Raising a lower bound a few operators at a time: 8 electrons in 8 orbitals of aminoborane

Aminoborane (BH₄N, SMILES BN). Bond lengths in Å: B–N 1.38; B–H3, B–H4 1.17; N–H5 1.01. We keep 8 electrons in 8 localized RHF/cc-pVDZ orbitals, and freeze the other 8. Filled in the mean field: 1 = σ(N–H5), 2 = σ(B–H3), 3 = σ(B–H4), 4 = π(B–N). Empty: 5 = π*(B–N), 6 = σ*(N–H5), 7 = σ*(B–H3), 8 = σ*(B–H4).

Let a_p and b_p remove an up and a down electron from orbital p, and E_pq = a_p†a_q + b_p†b_q. Then H = Σ h_pq E_pq + ½ Σ (pq|rs) (E_pq E_rs − δ_qr E_ps) is defined by these rounded integrals, with h_pq = h_qp and (pq|rs) = (qp|rs) = (rs|pq). Any others are set to zero. That can drop small repulsion integrals. With that and the rounding, this H is only a model of the active space. Energies are in millihartree.
h11 = −3483, h22 = −2801, h33 = −2855, h44 = −3076, h55 = −2609, h66 = −2391, h77 = −2095, h88 = −2124, h12 = 44, h13 = −29, h16 = −376, h17 = −41, h18 = 31, h23 = −63, h26 = 14, h27 = −218, h28 = 8, h36 = −16, h37 = 24, h38 = −207, h45 = 149, h67 = 1, h68 = −22, h78 = 18
(11|11) = 773, (11|22) = 213, (11|33) = 240, (11|44) = 514, (11|55) = 327, (11|66) = 682, (11|77) = 238, (11|88) = 252, (22|22) = 640, (22|33) = 325, (22|44) = 273, (22|55) = 390, (22|66) = 208, (22|77) = 588, (22|88) = 361, (33|33) = 640, (33|44) = 273, (33|55) = 390, (33|66) = 228, (33|77) = 361, (33|88) = 588, (44|44) = 567, (44|55) = 392, (44|66) = 476, (44|77) = 295, (44|88) = 295, (55|55) = 460, (55|66) = 309, (55|77) = 409, (55|88) = 409, (66|66) = 669, (66|77) = 230, (66|88) = 241, (77|77) = 588, (77|88) = 393, (88|88) = 588
(14|14) = 39, (15|15) = 11, (16|16) = 167, (23|23) = 8, (25|25) = 30, (27|27) = 134, (28|28) = 19, (35|35) = 30, (37|37) = 19, (38|38) = 134, (45|45) = 82, (46|46) = 20, (57|57) = 27, (58|58) = 27, (78|78) = 22
(11|16) = 55, (11|17) = 41, (11|18) = −34, (11|26) = −17, (11|27) = 32, (11|28) = −11, (11|37) = −19, (11|38) = 26, (11|45) = −121, (11|67) = 22, (11|68) = −13, (11|78) = −27, (22|16) = 32, (22|17) = −15, (22|18) = 9, (22|26) = 23, (22|27) = −51, (22|28) = −8, (22|37) = 30, (22|38) = 67, (22|45) = 50, (22|67) = −16, (22|78) = 8, (33|16) = 20, (33|18) = 9, (33|27) = 67, (33|28) = 30, (33|37) = −8, (33|38) = −51, (33|45) = 50, (33|78) = 8, (44|16) = 120, (44|17) = 17, (44|18) = −14, (44|26) = −8, (44|27) = 43, (44|28) = −15, (44|37) = −15, (44|38) = 43, (44|45) = −108, (44|67) = 17, (44|68) = −11, (44|78) = −29, (55|16) = 63, (55|23) = 9, (55|27) = 70, (55|38) = 70, (55|45) = 21, (55|78) = −8, (66|16) = 15, (66|17) = 34, (66|18) = −28, (66|26) = −18, (66|27) = 29, (66|28) = −10, (66|36) = 8, (66|37) = −17, (66|38) = 24, (66|45) = −109, (66|67) = 19, (66|68) = −11, (66|78) = −25, (77|16) = 36, (77|17) = −13, (77|18) = 8, (77|26) = 19, (77|27) = −39, (77|37) = 21, (77|38) = 73, (77|45) = 49, (77|67) = −14, (88|16) = 29, (88|18) = 9, (88|27) = 73, (88|28) = 21, (88|38) = −39, (88|45) = 49
(14|15) = −20, (14|46) = 22, (14|56) = −14, (15|46) = −12, (15|56) = 8, (16|17) = 8, (16|38) = 10, (16|45) = −46, (16|67) = 14, (16|68) = −12, (16|78) = −8, (17|45) = −13, (18|45) = 10, (23|27) = 9, (23|28) = 10, (23|37) = 10, (23|38) = 9, (23|78) = 10, (24|25) = 10, (24|57) = 9, (25|35) = 15, (25|47) = 9, (25|57) = 25, (25|58) = 14, (26|27) = −9, (27|38) = 20, (27|45) = 12, (27|67) = 10, (27|78) = −8, (28|37) = 9, (28|78) = 16, (34|35) = 10, (34|58) = 9, (35|48) = 9, (35|57) = 14, (35|58) = 25, (37|78) = 16, (38|45) = 12, (38|78) = −8, (45|67) = −10, (46|56) = −11, (47|57) = 9, (48|58) = 9, (57|58) = 13

E₀ is the lowest energy of this finite-basis H for 8 electrons with total spin 0. ⟨H⟩ is linear in the moments γ_pq = ⟨E_pq⟩ and Γ(pq|rs) = ⟨E_pq E_rs⟩ − δ_qr γ_ps, the spin-free one- and two-electron reduced density matrices (RDMs). As H is real, we can take the state to be real, with γ_pq = γ_qp and Γ(pq|rs) = Γ(rs|pq) = Γ(qp|sr). Minimizing ⟨H⟩ over all values of the moments that meet a chosen set of necessary conditions is a semidefinite program, and gives a lower bound (the variational 2-RDM method, or bootstrap).

Our operators are the excitations E_pq, the triplet excitations M_pq = √6 b_p†a_q, the singlet pairs S_pq = b_q a_p + b_p a_q, the triplet pairs T_pq = √6 a_q a_p, the hole pairs S† and T†, and c_p = √2 a_p and c†. The square roots only clear fractions. Averaging a state over all directions of its spin leaves γ and Γ unchanged, so we always do so, for trial states too. Then γ and Γ determine the averages of our operators' products. Normal ordering gives
⟨E_pq†E_rs⟩ = δ_pr γ_qs + Γ(qp|rs)
⟨M_pq†M_rs⟩ = 3δ_pr γ_qs − Γ(qp|rs) − 2Γ(qs|rp)
⟨S_pq†S_rs⟩ = Γ(pr|qs) + Γ(ps|qr)
For holes, add 2δ_pq w_rs + 2δ_rs w_pq − δ_ps w_rq − δ_rq w_ps to each Γ(pq|rs), where w = δ − γ.

The N-representability conditions that we impose are:
- Sum rules, two for the number of electrons and one for the total spin: Σ γ_pp = 8, Σ_r Γ(pq|rr) = 7γ_pq and Σ_r Γ(pr|rq) = −2γ_pq.
- Box bounds: 0 ≤ γ_pp ≤ 2, 0 ≤ Γ(pp|qq) ≤ 4, and any other γ is within ±1 and Γ within ±2.
- ⟨A†A⟩ ≥ 0 for each single operator A above.
- The square O†O has ⟨O†O⟩ ≥ 0 for every real combination O of the operators in a chosen basis, so that their moment matrix ⟨A†B⟩ is positive semidefinite. It has a block for each type of operator, and the constant 1 counts as type E. Complete blocks give the P (S, T), Q (S†, T†) and G (E, M) conditions.

This H is small enough to diagonalize, so we do that first. To make a trial state, we take the main kets of the exact lowest state, and optimize and round their amplitudes. This trial state, which we don't normalize, gives an upper bound. In its kets, pq creates the singlet pair a_p†b_q† + a_q†b_p†, and pp creates a_p†b_p†.
ψ = 200|11 22 33 44⟩ − 18|11 22 33 55⟩ − 17|22 33 44 66⟩ − 16|11 22 44 88⟩ − 16|11 33 44 77⟩ + 7|11 22 33 45⟩ − 4|11 22 44 55⟩ − 4|11 33 44 55⟩ + 3|11 22 36 44⟩ + 3|11 23 44 55⟩ − 3|14 22 33 56⟩ + 3|16 22 33 45⟩ − 2|11 22 33 66⟩ + 2|11 22 34 58⟩ + 2|11 23 44 78⟩ + 2|11 24 33 57⟩ + 2|11 26 33 44⟩ + 2|22 33 55 66⟩ − |11 22 44 77⟩ + |11 22 55 88⟩ + |11 33 44 67⟩ − |11 33 44 88⟩ + |11 33 55 77⟩ + |11 44 77 88⟩ − |16 22 38 44⟩ + |17 22 33 45⟩ − |18 22 33 45⟩ + |22 44 66 88⟩ + |33 44 66 77⟩
Its energy is U ≈ −14603.935, and its correlation energy, counted from its first ket, is 52. The orbitals hold 1.98, 1.99, 1.98, 1.98, 0.02, 0.02, 0.01 and 0.01 electrons, each rounded separately. By the gap we mean U minus the lower bound, and by a gain or loss a rise or fall of the lower bound. We also solve with complete blocks beforehand, and use that bound and E₀ to judge our progress and decide when to stop.

We start with the operators that come nearest to annihilating ψ, those whose ⟨A†A⟩ in ψ is under 0.2 times its average over all states with this number and spin:
Block E: all but the constant, E11, E22, E33, E44, E51, E52, E53, E54, E61, E62, E63, E64, E71, E72, E73, E74, E81, E82, E83 and E84
Block M: all but M51, M52, M53, M54, M61, M62, M63, M64, M71, M72, M73, M74, M81, M82, M83 and M84
Block S: all but S11, S12, S13, S14, S22, S23, S24, S33, S34 and S44
Block S†: all but S55†, S56†, S57†, S58†, S66†, S67†, S68†, S77†, S78† and S88†
Block T: all but T12, T13, T14, T23, T24 and T34
Block T†: all but T56†, T57†, T58†, T67†, T68† and T78†
Block c: c5, c6, c7, c8
Block c†: c1†, c2†, c3†, c4†
The bound is then −16722.

At each step we look for single operators or small groups that would rule out the current minimizer, and shortlist them, mainly by cheap estimates that use ψ. We try each candidate by solving again, and keep the one that raises the bound most per operator. Those that we show or work through are picked afterwards: the winner, and a sample that favours large gains and violations. Choices are made before rounding, and ties or very near ties are broken arbitrarily. Gains, losses and computed bounds follow from the rounded gaps, so a very small gain or loss shows as zero. Moments, matrix entries, weights and other diagnostics are each rounded from unrounded values, so they can disagree in the last digits, or show as zero when small. Numbers are computed in floating point unless they are called proved. Proved bounds are rounded outwards, and the windows between them come from the printed numbers, as do percentages. By the minimizer we mean the optimal moments, taken near their analytic centre if they aren't unique.

In tables, O combines the new operators, and perhaps some already in the basis, so that its square has a negative average at the minimizer.

Steps 1 to 5, showing only what we keep:
step | gap | add | O | ⟨O†O⟩ | in ψ | gain
1 | 2118 | E61 | E38 − E45 + E61 | −6.0 | 1.8 | 600
2 | 1518 | E72 | E26 − E38 − E72 | −6.0 | 1.9 | 379
3 | 1139 | S55† | S55† + 0.9 S11† + 0.9 S33† | −11 | 3.8 | 333
4 | 806 | M83 | M38 − M83 + 0.9 M45 | −16 | 5.0 | 300
5 | 506 | E54 | E17 − E54 − 0.9 E38 | −5.6 | 1.9 | 138

The dual solution is a certificate: it writes ⟨H⟩ as the bound plus nonnegative terms, such as weighted squares. A term's slack is its value in ψ, so the slacks add up to the gap and show where the bound, or ψ, falls short. In a tight certificate, an operator's square can therefore have a large weight only if the operator nearly annihilates ψ. A certificate's split into squares isn't unique, so squares that we quote in different places can come from different splits.

Step 6. The gap is 368. We try 24 candidates, and show 12.
Terms with most slack, taking at most one from each block: 24(2 − Γ(15|46)) has 48; the square of E16 + 0.4 E61 − 0.18 E45 − 0.17 E54 + … with weight 205 has 45.
(a) The minimizer has Γ(46|46) = −2 (−0.02 in ψ; coefficient 20 in ⟨H⟩, counting every term with this moment), γ44 = 1.75, γ66 = 0.28, Γ(44|44) = 1.60 and Γ(66|66) = 0.07. For O = S44† + 0.7 S66†,
⟨O†O⟩ = [4 − 4γ44 + 2Γ(44|44)] + 0.49[4 − 4γ66 + 2Γ(66|66)] + 2.8Γ(46|46) = 0.20 + 1.48 − 5.60 = −3.92, against 1.9 in ψ.
Adding S66† would constrain Γ(46|46), whose box-bound term has slack 40. It gains 83.
(b) The minimizer has Γ(28|28) = −2 (−0.01 in ψ; coefficient 19 in ⟨H⟩), γ22 = 1.80, γ88 = 0.18, Γ(22|22) = 1.62 and Γ(88|88) = 0.01. For O = S22† + 0.7 S88†,
⟨O†O⟩ = [4 − 4γ22 + 2Γ(22|22)] + 0.49[4 − 4γ88 + 2Γ(88|88)] + 2.8Γ(28|28) = 0.04 + 1.62 − 5.60 = −3.94, against 1.9 in ψ.
Adding S88† would constrain Γ(28|28), whose box-bound term has slack 38. It gains 57.
(c) The minimizer has Γ(44|66) = 0.08 and Γ(46|64) = −0.05. For O = M46 − 0.7 M64,
⟨O†O⟩ = [3γ66 − 2Γ(44|66) − Γ(46|64)] + 0.49[3γ44 − 2Γ(44|66) − Γ(46|64)] + 4.2Γ(46|46) = 0.73 + 2.52 − 8.40 = −5.15, against 2.8 in ψ.
Adding M64 would constrain Γ(15|46) and Γ(46|46), whose box-bound terms have slack 48 + 40 = 88. It gains 77.
Gains from other candidates: E64 → 79; E73 → 32; M54 → 71; M82 → 33; S14 → 45; S22 → 59; S24 → 30; S44 → 40; S57† → 32.
We keep S66†, which puts a singlet pair into σ*(N–H5). To see why S11† and S66† go together, note that S11†|22 33 44 66⟩ = S66†|11 22 33 44⟩. These kets have amplitudes −17 and 200 in ψ, so they cancel in S11† + 0.085 S66†. Its square averages to 0.00019 in ψ, against 0.028 for S11† alone. The new certificate has S66† in the square of S11† + 0.2 S66† + 0.17 S44† + 0.16 S16† + …, with weight 145, and its cross terms with S66† supply 117 of the coefficient 167 of Γ(16|16) in ⟨H⟩.

Step 7. The gap is 285.4. We try 24 candidates, and show 8.
(a) The minimizer has Γ(15|46) = 2 (0.00 in ψ; coefficient −24 in ⟨H⟩) and Γ(25|47) = −2 (−0.02 in ψ; coefficient 18 in ⟨H⟩). For A = M16, B = M27 and C = M54,
⟨A†A⟩ = 3γ66 − 2Γ(11|66) − Γ(16|61) = 0.55
⟨A†B⟩ = −2Γ(12|76) − Γ(16|72) = 0.00, ⟨B†B⟩ = 3γ77 − 2Γ(22|77) − Γ(27|72) = 0.38
⟨A†C⟩ = −2Γ(15|46) − Γ(16|45) = −4.37, ⟨B†C⟩ = −2Γ(25|47) − Γ(27|45) = 4.03, ⟨C†C⟩ = 3γ44 − 2Γ(44|55) − Γ(45|54) = 5.22
So O = A − B + 0.9C has ⟨O†O⟩ = −10, against 4.6 in ψ.
Adding M54 would constrain Γ(15|46) and Γ(25|47), whose box-bound terms have slack 48 + 36 = 84. It gains 74.6.
(b) The minimizer has Γ(15|46) = 2 (0.00 in ψ; coefficient −24 in ⟨H⟩), γ11 = 1.82, γ55 = 0.18, Γ(11|66) = 0.03, Γ(16|45) = 0.37, Γ(16|61) = −0.01, Γ(44|55) = 0.08 and Γ(45|54) = 0.08. For O = M45 + 0.6 M61,
⟨O†O⟩ = [3γ55 − 2Γ(44|55) − Γ(45|54)] + 0.36[3γ11 − 2Γ(11|66) − Γ(16|61)] − 1.2[2Γ(15|46) + Γ(16|45)] = 0.30 + 1.95 − 5.24 = −2.99, against 2.1 in ψ.
Adding M61 would constrain Γ(15|46), whose box-bound term has slack 48. It gains 45.2.
(c) The minimizer has γ44 = 1.82, Γ(15|51) = −0.14 and Γ(46|64) = −0.03. For O = E15 − 0.7 E64,
⟨O†O⟩ = [γ55 + Γ(15|51)] + 0.49[γ44 + Γ(46|64)] − 1.4Γ(15|46) = 0.04 + 0.88 − 2.80 = −1.88, against 1.0 in ψ.
Adding E64 would constrain Γ(15|46), whose box-bound term has slack 48. It gains 45.4.
Gains from other candidates: E74 → 29.4; M73 → 33.6; S22 → 53.0; S24 → 31.2; S56† → 56.1.
We keep M54, which moves an electron from π(B–N) to π*(B–N) and flips its spin.

Step 8. The gap is 210.8. We try 27 candidates, and show 11.
Slack in each block or other part of the certificate, leaving out any that rounds to zero: box bounds 76, E 59, M 39, S 6, S† 23, T 2, T† 6.
(a) The minimizer has Γ(37|37) = −2 (−0.01 in ψ; coefficient 19 in ⟨H⟩), γ33 = 1.86, γ77 = 0.15, Γ(33|33) = 1.72 and Γ(77|77) = 0.03. For O = S33† + 0.7 S77†,
⟨O†O⟩ = [4 − 4γ33 + 2Γ(33|33)] + 0.49[4 − 4γ77 + 2Γ(77|77)] + 2.8Γ(37|37) = 0.00 + 1.70 − 5.60 = −3.90, against 1.9 in ψ.
Adding S77† gains 61.6.
(b) The minimizer has Γ(33|77) = 0.17 and Γ(37|73) = −0.09. For O = M37 − 0.7 M73,
⟨O†O⟩ = [3γ77 − 2Γ(33|77) − Γ(37|73)] + 0.49[3γ33 − 2Γ(33|77) − Γ(37|73)] + 4.2Γ(37|37) = 0.20 + 2.61 − 8.40 = −5.59, against 2.9 in ψ.
Adding M73 gains 33.5.
(c) The minimizer has Γ(28|28) = −2 (−0.01 in ψ; coefficient 19 in ⟨H⟩), Γ(22|22) = 1.69 and Γ(88|88) = 0.01. For O = S88 + 0.7 S22,
⟨O†O⟩ = 2Γ(88|88) + 0.98Γ(22|22) + 2.8Γ(28|28) = 0.02 + 1.66 − 5.60 = −3.92, against 1.9 in ψ.
Adding S22 gains 54.3.
Gains from other candidates: E82 → 31.0; M61 → 4.8; M72 → 12.6; M82 → 34.0; S23 → 5.1; S88† → 52.5; T12 and T13 → 2.1; T14, T24 and T34 → 1.8.
We keep S77†, which puts a singlet pair into σ*(B–H3). Note that S22†|11 33 44 77⟩ = S77†|11 22 33 44⟩. These kets have amplitudes −16 and 200 in ψ, so they cancel in S22† + 0.08 S77†. Its square averages to 0.0021 in ψ, against 0.027 for S22† alone. The new certificate has S77† in the square of S22† + 0.21 S33† − 0.2 S27† + 0.19 S77† + …, with weight 119, and its cross terms with S77† supply all of the coefficient 19 of Γ(37|37) in ⟨H⟩.

Step 9. The gap is 149.2. We try 25 candidates, and show 7.
Slack by part: box bounds 38, E 39, M 33, S 5, S† 25, T 2, T† 7.
Terms with most slack: 19(2 + Γ(28|28)) has 38; the square of M38 − 0.28 M83 + 0.28 M27 + 0.27 M22 + … with weight 71 has 21; the square of E16 + 0.99 E66 − 0.76 E45 − 0.53 E88 + … with weight 59 has 17.
(a) The minimizer has Γ(28|28) = −2 (−0.01 in ψ; coefficient 19 in ⟨H⟩), γ22 = 1.89, γ88 = 0.13, Γ(22|22) = 1.86 and Γ(88|88) = 0.02. For O = S22† + 0.7 S88†,
⟨O†O⟩ = [4 − 4γ22 + 2Γ(22|22)] + 0.49[4 − 4γ88 + 2Γ(88|88)] + 2.8Γ(28|28) = 0.16 + 1.72 − 5.60 = −3.72, against 1.9 in ψ.
Adding S88† gains 51.3.
(b) The minimizer has Γ(22|88) = 0.10 and Γ(28|82) = −0.06. For O = M28 − 0.7 M82,
⟨O†O⟩ = [3γ88 − 2Γ(22|88) − Γ(28|82)] + 0.49[3γ22 − 2Γ(22|88) − Γ(28|82)] + 4.2Γ(28|28) = 0.25 + 2.71 − 8.40 = −5.44, against 2.9 in ψ.
Adding M82 gains 33.1.
Gains from other candidates: E64 → 3.3; E82 → 31.6; M72 → 4.1; S22 → 45.1; S23 → 2.6.
We keep S88†, which puts a singlet pair into σ*(B–H4). Note that S33†|11 22 44 88⟩ = S88†|11 22 33 44⟩. These kets have amplitudes −16 and 200 in ψ, so they cancel in S33† + 0.08 S88†. Its square averages to 0.0019 in ψ, against 0.027 for S33† alone. The new certificate has S88† in the square of S33† − 0.42 S38† + 0.27 S22† + 0.19 S88† + …, with weight 93, and its cross terms with S88† supply all of the coefficient 19 of Γ(28|28) in ⟨H⟩.

Step 10. The gap is 97.9. We try 30 candidates, and show 8.
Slack by part: E 35, M 22, S 6, S† 27, T 2, T† 6.
The off-diagonal moments that lower the minimizer's energy most, relative to ψ, are Γ(11|45) = 0.42 (0.12 in ψ; coefficient −242 in ⟨H⟩), Γ(44|45) = 0.21 (0.07 in ψ; coefficient −216 in ⟨H⟩), γ38 = 0.07 (0.00 in ψ; coefficient −414 in ⟨H⟩) and γ27 = 0.07 (0.00 in ψ; coefficient −436 in ⟨H⟩).
The minimizer has Γ(15|46) = 0.34 (0.00 in ψ; coefficient −24 in ⟨H⟩), Γ(15|51) = −0.114 (−0.02 in ψ; coefficient 11 in ⟨H⟩), γ44 = 1.87, γ55 = 0.142, Γ(15|43) = 0.012, Γ(34|43) = −1.83, Γ(34|46) = −0.17 and Γ(46|64) = −0.02. For O = E15 − 0.5 E34 − 0.2 E64,
⟨O†O⟩ = [γ55 + Γ(15|51)] + 0.25[γ44 + Γ(34|43)] + 0.04[γ44 + Γ(46|64)] − Γ(15|43) − 0.4Γ(15|46) + 0.2Γ(34|46) = 0.028 + 0.010 + 0.074 − 0.012 − 0.136 − 0.034 = −0.070, against 0.077 in ψ.
Adding E64 gains 3.6.
Other candidates:
add | O | ⟨O†O⟩ | in ψ | gain
E11 | E36 + 0.9 E26 − 0.2 E11 | −0.11 | 0.12 | 9.1
E11, E22 | E66 + 0.9 E11 − 0.9 E22 − 0.9 E77 | −0.48 | 0.004 | 41.3
M61 | M45 − 0.9 M16 − 0.3 M54 + 0.3 M61 | −0.51 | 0.49 | 4.3
M72 | M27 + 0.8 M45 − 0.3 M72 − 0.2 M54 | −0.23 | 0.36 | 5.2
S22 | S77 + 0.2 S22 | −0.12 | 0.058 | 8.7
S56† | S14† − 0.3 S56† | −0.19 | 0.13 | 9.9
S58† | S35† + 0.7 S34† + 0.3 S48† + 0.2 S58† | −0.044 | 0.074 | 1.9
We keep E11 and E22. The sum E22 + E77 counts the electrons in σ(B–H3) and σ*(B–H3) together, and that number fluctuates much less than its parts: its variance is 0.0025 in ψ, against 0.028 for E22 alone. The new certificate has E22 in the square of E66 − 0.69 E77 + 0.65 E11 − 0.62 E22 − 0.22 E38 + …, with weight 123, and its cross terms with E22 supply 34 of the coefficient 134 of Γ(22|38) in ⟨H⟩.

Step 11. The gap is 56.6. We try 28 candidates, and show 7.
Slack by part: E 21, M 12, S 4, S† 14, T 3, T† 3.
Terms with most slack: the square of E38 + 0.81 E27 + 0.35 E16 − 0.31 E66 + … with weight 77 has 8; the square of M27 + 0.89 M38 − 0.82 M16 + 0.76 M45 + … with weight 17 has 7; the square of S33† + 0.66 S22† − 0.26 S38† + 0.2 S23† + … with weight 104 has 6.
(a) The minimizer has Γ(27|38) = −0.25 (−0.02 in ψ; coefficient 40 in ⟨H⟩), Γ(22|33) = 3.80, Γ(23|32) = −1.89, Γ(25|35) = −0.087, Γ(28|37) = −0.06, Γ(55|55) = 0.023, Γ(57|58) = −0.008, Γ(77|88) = 0.027 and Γ(78|87) = 0.014. For O = S78 + 0.6 S55 + 0.2 S23,
⟨O†O⟩ = [Γ(77|88) + Γ(78|87)] + 0.72Γ(55|55) + 0.04[Γ(22|33) + Γ(23|32)] + 2.4Γ(57|58) + 0.4[Γ(27|38) + Γ(28|37)] + 0.48Γ(25|35) = 0.041 + 0.017 + 0.076 − 0.019 − 0.124 − 0.042 = −0.051, against 0.065 in ψ.
Adding S23 gains 0.9.
(b) The minimizer has Γ(66|88) = 0.07 (0.00 in ψ) and Γ(33|66) = 0.11 (0.03 in ψ). For A = E88, B = E11, C = E33 and D = E66,
⟨A†A⟩ = γ88 + Γ(88|88) = 0.06
⟨A†B⟩ = Γ(11|88) = 0.077, ⟨B†B⟩ = γ11 + Γ(11|11) = 3.89
⟨A†C⟩ = Γ(33|88) = 0.001, ⟨B†C⟩ = Γ(11|33) = 3.85, ⟨C†C⟩ = γ33 + Γ(33|33) = 3.87
⟨A†D⟩ = Γ(66|88) = 0.068, ⟨B†D⟩ = Γ(11|66) = 0.01, ⟨C†D⟩ = Γ(33|66) = 0.11, ⟨D†D⟩ = γ66 + Γ(66|66) = 0.09
So O = A − 0.9B + 0.9C − 0.9D has ⟨O†O⟩ = −0.24, against 0.004 in ψ.
Adding E33 gains 20.0.
Gains from other candidates: E44 → 4.6; E83 → 7.8; M61 → 4.2; M72 → 4.6; S56† → 5.6.
We keep E33, which counts the electrons in σ(B–H4). The sum E33 + E88 counts the electrons in σ(B–H4) and σ*(B–H4) together, and that number fluctuates much less than its parts: its variance is 0.0027 in ψ, against 0.028 for E33 alone. The new certificate has E33 in the square of E11 + 0.98 E66 − 0.82 E88 − 0.75 E33 + …, with weight 110.

Step 12. The gap is 36.6. We try 29 candidates, and show 6.
Slack by part: E 15.4, M 10.5, S 2.0, S† 6.9, T 1.0, T† 0.8.
Off the diagonal, the energy is lowered most by Γ(38|38) = −0.24 (−0.16 in ψ; coefficient 134 in ⟨H⟩), Γ(27|27) = −0.23 (−0.16 in ψ; coefficient 134 in ⟨H⟩), Γ(16|16) = −0.22 (−0.17 in ψ; coefficient 167 in ⟨H⟩) and γ38 = 0.014 (−0.001 in ψ; coefficient −414 in ⟨H⟩).
add | O | ⟨O†O⟩ | in ψ | gain
E44 | E88 − 0.8 E55 + 0.7 E33 − 0.7 E44 | −0.080 | 0.010 | 4.6
E83 | E27 + 0.9 E38 + 0.2 E72 + 0.2 E83 | −0.061 | 0.055 | 5.6
M61 | M16 − 0.6 M45 − 0.2 M61 + 0.15 M54 | −0.10 | 0.11 | 4.0
M72 | M27 + 0.8 M45 − 0.2 M54 − 0.2 M72 | −0.14 | 0.16 | 3.8
S33 | S88 + 0.1 S33 | −0.031 | 0.0020 | 2.4
T57† | T14† − 0.4 T46† + 0.2 T15† + 0.04 T57† | −0.0071 | 0.014 | 0.2
We keep E83, which moves an electron from σ(B–H4) to σ*(B–H4). Note that E38|11 22 44 88⟩ = E83|11 22 33 44⟩. These kets have amplitudes −16 and 200 in ψ, so they cancel in E38 + 0.08 E83. Its square averages to 0.00069 in ψ, against 0.013 for E38 alone.

Step 13. The gap is 31.0. We try 29 candidates, and show 13.
Terms with most slack: the square of M16 − 0.83 M38 − 0.78 M27 − 0.6 M45 + … with weight 26 has 5; the square of E11 + 0.9 E66 − 0.65 E27 + 0.64 E17 + … with weight 79 has 2.6; the square of S22† + 0.77 S33† + 0.59 S11† + 0.55 S44† + … with weight 63 has 2.3.
(a) The minimizer has Γ(25|47) = −0.21 (−0.02 in ψ; coefficient 18 in ⟨H⟩) and Γ(27|27) = −0.23 (−0.16 in ψ; coefficient 134 in ⟨H⟩). For A = M27, B = M45, C = M54 and D = M72,
⟨A†A⟩ = 3γ77 − 2Γ(22|77) − Γ(27|72) = 0.082
⟨A†B⟩ = −2Γ(24|57) − Γ(27|54) = 0.041, ⟨B†B⟩ = 3γ55 − 2Γ(44|55) − Γ(45|54) = 0.11
⟨A†C⟩ = −2Γ(25|47) − Γ(27|45) = 0.44, ⟨B†C⟩ = −3Γ(45|45) = 0.70, ⟨C†C⟩ = 3γ44 − 2Γ(44|55) − Γ(45|54) = 5.85
⟨A†D⟩ = −3Γ(27|27) = 0.69, ⟨B†D⟩ = −2Γ(25|47) − Γ(27|45) = 0.44, ⟨C†D⟩ = −2Γ(24|57) − Γ(27|54) = 0.04, ⟨D†D⟩ = 3γ22 − 2Γ(22|77) − Γ(27|72) = 5.90
So O = A + 0.8B − 0.2C − 0.2D has ⟨O†O⟩ = −0.13, against 0.16 in ψ.
Adding M72 gains 3.9.
(b) The minimizer has Γ(11|66) = 0.028 (0.004 in ψ) and Γ(16|16) = −0.22 (−0.17 in ψ; coefficient 167 in ⟨H⟩). For A = M16 and B = M61,
⟨A†A⟩ = 3γ66 − 2Γ(11|66) − Γ(16|61) = 0.059
⟨A†B⟩ = −3Γ(16|16) = 0.653, ⟨B†B⟩ = 3γ11 − 2Γ(11|66) − Γ(16|61) = 5.86
So O = A − 0.1B has ⟨O†O⟩ = −0.013, against 0.0030 in ψ.
Adding M61 gains 3.9.
(c) The minimizer has Γ(11|44) = 3.86 (3.92 in ψ) and Γ(15|46) = 0.15 (0.00 in ψ; coefficient −24 in ⟨H⟩). For A = S14† and B = S56†,
⟨A†A⟩ = 2 − γ11 − γ44 + Γ(11|44) + Γ(14|41) = 0.007
⟨A†B⟩ = Γ(15|46) + Γ(16|45) = 0.25, ⟨B†B⟩ = 2 − γ55 − γ66 + Γ(55|66) + Γ(56|65) = 1.95
So O = A − 0.1B has ⟨O†O⟩ = −0.024, against 0.0063 in ψ.
Adding S56† gains 1.8.
Gains from other candidates: the constant → 3.8; E44 → 3.8; E52 → 1.1; E63 → 1.2; S22 → 2.7; S24 → 0.2; S33 → 1.8; T24 and T34 → 0.3; T56† and T57† → 0.4; T56†, T57† and T58† → 0.6.
We keep M72, which moves an electron from σ(B–H3) to σ*(B–H3) and flips its spin. Note that M27|11 33 44 77⟩ = −M72|11 22 33 44⟩. These kets have amplitudes −16 and 200 in ψ, so they cancel in M27 − 0.08 M72. Its square averages to 0.0016 in ψ, against 0.039 for M27 alone. The new certificate has M72 in the square of M27 + 0.2 M38 − 0.18 M26 − 0.12 M72 + …, with weight 91, and its cross terms with M72 supply 65 of the coefficient 134 of Γ(27|27) in ⟨H⟩.

Step 14. The gap is 27.11. We try 29 candidates, and show 6.
Slack by part: E 10.1, M 7.8, S 2.0, S† 5.9, T 0.6, T† 0.7.
Off the diagonal, the energy is lowered most by Γ(16|16) = −0.22 (−0.17 in ψ; coefficient 167 in ⟨H⟩), Γ(38|38) = −0.21 (−0.16 in ψ; coefficient 134 in ⟨H⟩), Γ(27|27) = −0.21 (−0.16 in ψ; coefficient 134 in ⟨H⟩) and Γ(45|45) = −0.23 (−0.18 in ψ; coefficient 82 in ⟨H⟩).
add | O | ⟨O†O⟩ | in ψ | gain
1 | E88 + 0.67 E33 − 0.2 E66 − 1.3 | −0.0081 | 0.0071 | 3.56
E44 | E88 − 0.8 E55 + 0.7 E33 − 0.7 E44 | −0.059 | 0.010 | 3.56
E64 | E15 − 0.1 E64 | −0.0095 | 0.020 | 1.71
M61 | M16 − 0.7 M45 − 0.2 M61 + 0.15 M54 | −0.10 | 0.10 | 4.01
S22 | S77 + 0.5 S55 + 0.1 S22 | −0.036 | 0.010 | 1.83
S56† | S14† − 0.1 S56† | −0.023 | 0.0063 | 1.95
We keep M61, which moves an electron from σ(N–H5) to σ*(N–H5) and flips its spin.

Step 15. The gap is 23.10. We try 29 candidates, and show 8.
Terms with most slack: the square of E11 + 0.87 E66 + 0.86 E16 + 0.6 E17 + … with weight 106 has 2.7; the square of S22† + 0.97 S33† + 0.59 S23† + 0.39 S44† + … with weight 57 has 2.0.
(a) The minimizer has γ88 = 0.0246 (0.013 in ψ), Γ(33|33) = 1.971 (1.983 in ψ), γ33 = 1.9726, Γ(33|88) = 0.0006 and Γ(88|88) = 0.011. For O = E88 + 0.77 E33 − 1.54,
⟨O†O⟩ = [γ88 + Γ(88|88)] + 0.5929[γ33 + Γ(33|33)] + 2.3716 + 1.54Γ(33|88) − 3.08γ88 − 2.3716γ33 = 0.0356 + 2.3382 + 2.3716 + 0.0009 − 0.0758 − 4.6782 = −0.0077, against 0.0030 in ψ.
Adding the constant gains 2.87.
(b) The minimizer has Γ(45|45) = −0.23 (−0.18 in ψ; coefficient 82 in ⟨H⟩), Γ(46|46) = −0.09 (−0.02 in ψ; coefficient 20 in ⟨H⟩), Γ(56|56) = −0.004 (0.002 in ψ; coefficient 0 in ⟨H⟩), Γ(44|44) = 1.95, Γ(55|55) = 0.016 and Γ(66|66) = 0.03. For O = S55 + 0.4 S66 + 0.1 S44,
⟨O†O⟩ = 2Γ(55|55) + 0.32Γ(66|66) + 0.02Γ(44|44) + 1.6Γ(56|56) + 0.4Γ(45|45) + 0.16Γ(46|46) = 0.032 + 0.010 + 0.039 − 0.006 − 0.092 − 0.014 = −0.031, against 0.010 in ψ.
Adding S44 gains 0.74.
Gains from other candidates: E44 → 2.87; E81 → 1.05; S33 → 1.80; S56† → 0.24; T67† → 0.37; T68† → 0.45.
We keep the constant.

Step 16. The gap is 20.23. We try 28 candidates, and show 9.
Slack by part: E 9.1, M 4.6, S 1.6, S† 4.4, T 0.3, T† 0.2.
Off the diagonal, the energy is lowered most by Γ(11|45) = 0.158 (0.123 in ψ; coefficient −242 in ⟨H⟩), Γ(38|38) = −0.20 (−0.16 in ψ; coefficient 134 in ⟨H⟩), Γ(27|27) = −0.19 (−0.16 in ψ; coefficient 134 in ⟨H⟩) and Γ(11|26) = 0.17 (0.04 in ψ; coefficient −34 in ⟨H⟩).
add | O | ⟨O†O⟩ | in ψ | gain
E51 | E47 + 0.06 E51 | −0.0052 | 0.0062 | 0.24
E62 | E32 − 0.8 E23 + 0.5 E87 − 0.3 E78 + 0.05 E62 | −0.0041 | 0.019 | 1.61
E63 | E66 + 0.9 E11 − 0.9 E33 − 0.9 E88 − 0.3 E55 − 0.1 E63 | −0.014 | 0.016 | 1.71
M63 | M33 − 0.6 M66 + 0.1 M63 | −0.024 | 0.042 | 1.05
S14 | S58 − 0.6 S57 − 0.5 S56 + 0.4 S35 + 0.4 S48 + 0.1 S14 | −0.0092 | 0.014 | 0.12
S22 | S77 + 0.5 S55 + 0.5 S88 + 0.1 S22 | −0.043 | 0.021 | 1.00
S56† | S14† − 0.06 S56† | −0.0053 | 0.00074 | 0.39
T14 | T57 − 0.7 T58 + 0.06 T14 | −0.016 | 0.016 | 0.13
T68† | T38† + 0.6 T16† + 0.07 T68† | −0.013 | 0.024 | 0.38
We keep E63, which moves an electron from σ(B–H4) to σ*(N–H5).

Step 17. The gap is 18.52. We try 29 candidates, and show 10.
add | O | ⟨O†O⟩ | in ψ | gain
E53 | E48 + 0.8 E25 + 0.7 E35 + 0.1 E53 | −0.016 | 0.010 | 0.49
E62 | E66 + 0.9 E11 − 0.9 E22 − 0.9 E77 − 0.4 E55 − 0.1 E62 | −0.010 | 0.022 | 1.06
E81 | E45 + 0.5 E16 + 0.3 E32 + 0.1 E54 + 0.07 E81 − 0.04 E11 | −0.0052 | 0.012 | 1.16
M62 | M22 − 0.7 M66 + 0.1 M62 | −0.021 | 0.049 | 1.19
S14 | S58 − 0.7 S57 − 0.6 S56 + 0.5 S48 + 0.4 S35 + 0.1 S14 | −0.013 | 0.014 | 0.11
S22 | S77 + 0.6 S88 + 0.5 S55 + 0.1 S22 | −0.045 | 0.024 | 0.88
S22, S33 | S77 + S88 + 0.7 S55 + 0.1 S22 + 0.1 S33 | −0.13 | 0.017 | 1.93
S33 | S88 + 0.5 S55 + 0.5 S77 + 0.1 S33 | −0.045 | 0.021 | 0.89
S56† | S14† − 0.06 S56† | −0.0057 | 0.00074 | 0.32
T14 | T57 − 0.7 T58 + 0.06 T14 | −0.015 | 0.016 | 0.12
We keep M62, which moves an electron from σ(B–H3) to σ*(N–H5) and flips its spin.

Step 18. The gap is 17.33. We try 29 candidates, and show 6.
add | O | ⟨O†O⟩ | in ψ | gain
E71 | E45 + 0.1 E54 − 0.07 E71 − 0.04 E22 − 0.04 E61 | −0.0061 | 0.0086 | 0.81
E81 | E45 + 0.5 E16 + 0.1 E54 + 0.07 E81 − 0.04 E11 | −0.0044 | 0.010 | 1.22
S33 | S88 + 0.6 S77 + 0.5 S55 + 0.1 S33 | −0.051 | 0.024 | 0.97
S44 | S55 + 0.8 S66 + 0.15 S44 | −0.036 | 0.034 | 0.51
S56† | S14† − 0.06 S56† | −0.0057 | 0.00074 | 0.33
T57† | T14† + 0.04 T57† | −0.010 | 0.0093 | 0.17
We keep E81, which moves an electron from σ(N–H5) to σ*(B–H4).

Step 19. The gap is 16.11. We try 29 candidates, and show 7.
Terms with most slack: the square of E11 + 0.94 E66 − 0.86 E88 + 1.17 + … with weight 133 has 2.3; the square of S33† + 0.98 S22† + 0.85 S23† + 0.43 S44† + … with weight 52 has 1.7.
add | O | ⟨O†O⟩ | in ψ | gain
E71 | E45 + 0.1 E54 − 0.1 E71 − 0.04 E11 − 0.04 E61 | −0.0070 | 0.017 | 1.07
M52, M53 | M35 + 0.9 M25 + 0.7 M56 − 0.1 M52 − 0.1 M53 | −0.053 | 0.064 | 0.29
S22 | S77 + 0.6 S88 + 0.5 S55 + 0.1 S22 | −0.047 | 0.024 | 0.81
S22, S33 | S77 + S88 + 0.1 S22 + 0.1 S33 | −0.073 | 0.0026 | 1.92
S33 | S88 + 0.6 S77 + 0.5 S55 + 0.1 S33 | −0.050 | 0.024 | 0.98
S44 | S55 + 0.8 S66 + 0.2 S44 | −0.033 | 0.065 | 0.46
S56† | S14† − 0.06 S56† | −0.0054 | 0.00074 | 0.30
We keep E71, which moves an electron from σ(N–H5) to σ*(B–H3).

Steps 20 to 22, showing only what we keep:
step | gap | add | O | ⟨O†O⟩ | in ψ | gain
20 | 15.04 | S22, S33 | S77 + S88 + 0.1 S22 + 0.1 S33 | −0.071 | 0.0026 | 1.90
21 | 13.14 | E64 | E46 − 0.8 E15 + 0.07 E64 | −0.0068 | 0.0075 | 0.45
22 | 12.69 | S23, S44 | S55 + 0.6 S66 + 0.1 S23 + 0.1 S44 | −0.027 | 0.024 | 0.83

With 25 operators added, the bound is −14615.80 and the gap is 11.86. We stop here to keep the program small.

Gains from completing one block: E → 0.94; M → 0.84; S → 0.62; S† → 0.50; T → 0.13; T† → 0.14.
Completing every block, which gives all of P, Q and G, would leave a gap of 9.52. Adding the T1 and T2 conditions as well, ⟨O†O + OO†⟩ ≥ 0 for every cubic O, would leave 1.323.

To see which of the first 18 choices still matter, we take each out of the final basis in turn:
operators | gain when added | loss if removed now
E61 | 600 | 10.30
E72 | 379 | 3.72
S55† | 333 | 25.1
M83 | 300 | 3.12
E54 | 138 | 19.7
S66† | 83 | 2.13
M54 | 74.6 | 6.85
S77† | 61.6 | 1.44
S88† | 51.3 | 1.19
E11, E22 | 41.3 | 27.4
E33 | 20.0 | 11.71
E83 | 5.6 | 5.03
M72 | 3.9 | 3.27
M61 | 4.01 | 2.40
1 | 2.87 | 1.82
E63 | 1.71 | 1.85
M62 | 1.19 | 1.14
E81 | 1.22 | 1.45

Call an orbital full if it holds over 1.5 electrons in ψ, empty if under 0.5, and otherwise half-full. This is what the bound loses when a whole class of operators is taken out of the basis, leaving aside the constant and any linear operators:
block | takes electrons from | puts them into | operators | loss
E | full | full | 15 | 45.9
E | empty | full | 16 | 381
E | full | empty | 8 | 360
E | empty | empty | 16 | 61.0
M | full | full | 16 | 3.37
M | empty | full | 16 | 76.3
M | full | empty | 5 | 76.3
M | empty | empty | 16 | 2.16
S | empty, full | – | 16 | 1.53
S | full, full | – | 4 | 2.69
S | empty, empty | – | 10 | 3.18
S† | – | full, full | 10 | 28.1
S† | – | empty, full | 16 | 0.97
S† | – | empty, empty | 4 | 27.5
T | empty, full | – | 16 | 0.38
T | empty, empty | – | 6 | 0.02
T† | – | full, full | 6 | 0.06
T† | – | empty, full | 16 | 0.49

The sum-of-squares certificate for the conditions that we chose, rounded to rational numbers and verified in exact arithmetic, proves E₀ ≥ −14615.80. These are some of its main squares:
weight | operator | slack
447 | E16 − 0.18 E33 + 0.16 E17 + 0.61 + … | 0.5
210 | E33 + E88 + 0.42 E45 − 1.91 + … | 1.3
175 | E22 + 0.95 E77 − 0.37 E11 − 1.3 + … | 0.8
119 | M27 + 0.41 M22 + 0.17 M38 + 0.15 M77 + … | 0.6
110 | M38 − 0.4 M22 − 0.37 M55 − 0.37 M77 + … | 0.5
100 | M16 + 0.37 M66 + 0.21 M11 − 0.13 M45 + … | 0.2

With the trial state, we have proved −14615.80 ≤ E₀ ≤ −14603.93, a window of 11.87, or 23% of ψ's correlation energy. Our earlier diagonalization gave E₀ ≈ −14605.18, so the lower bound is off by 10.62 and the upper by 1.25.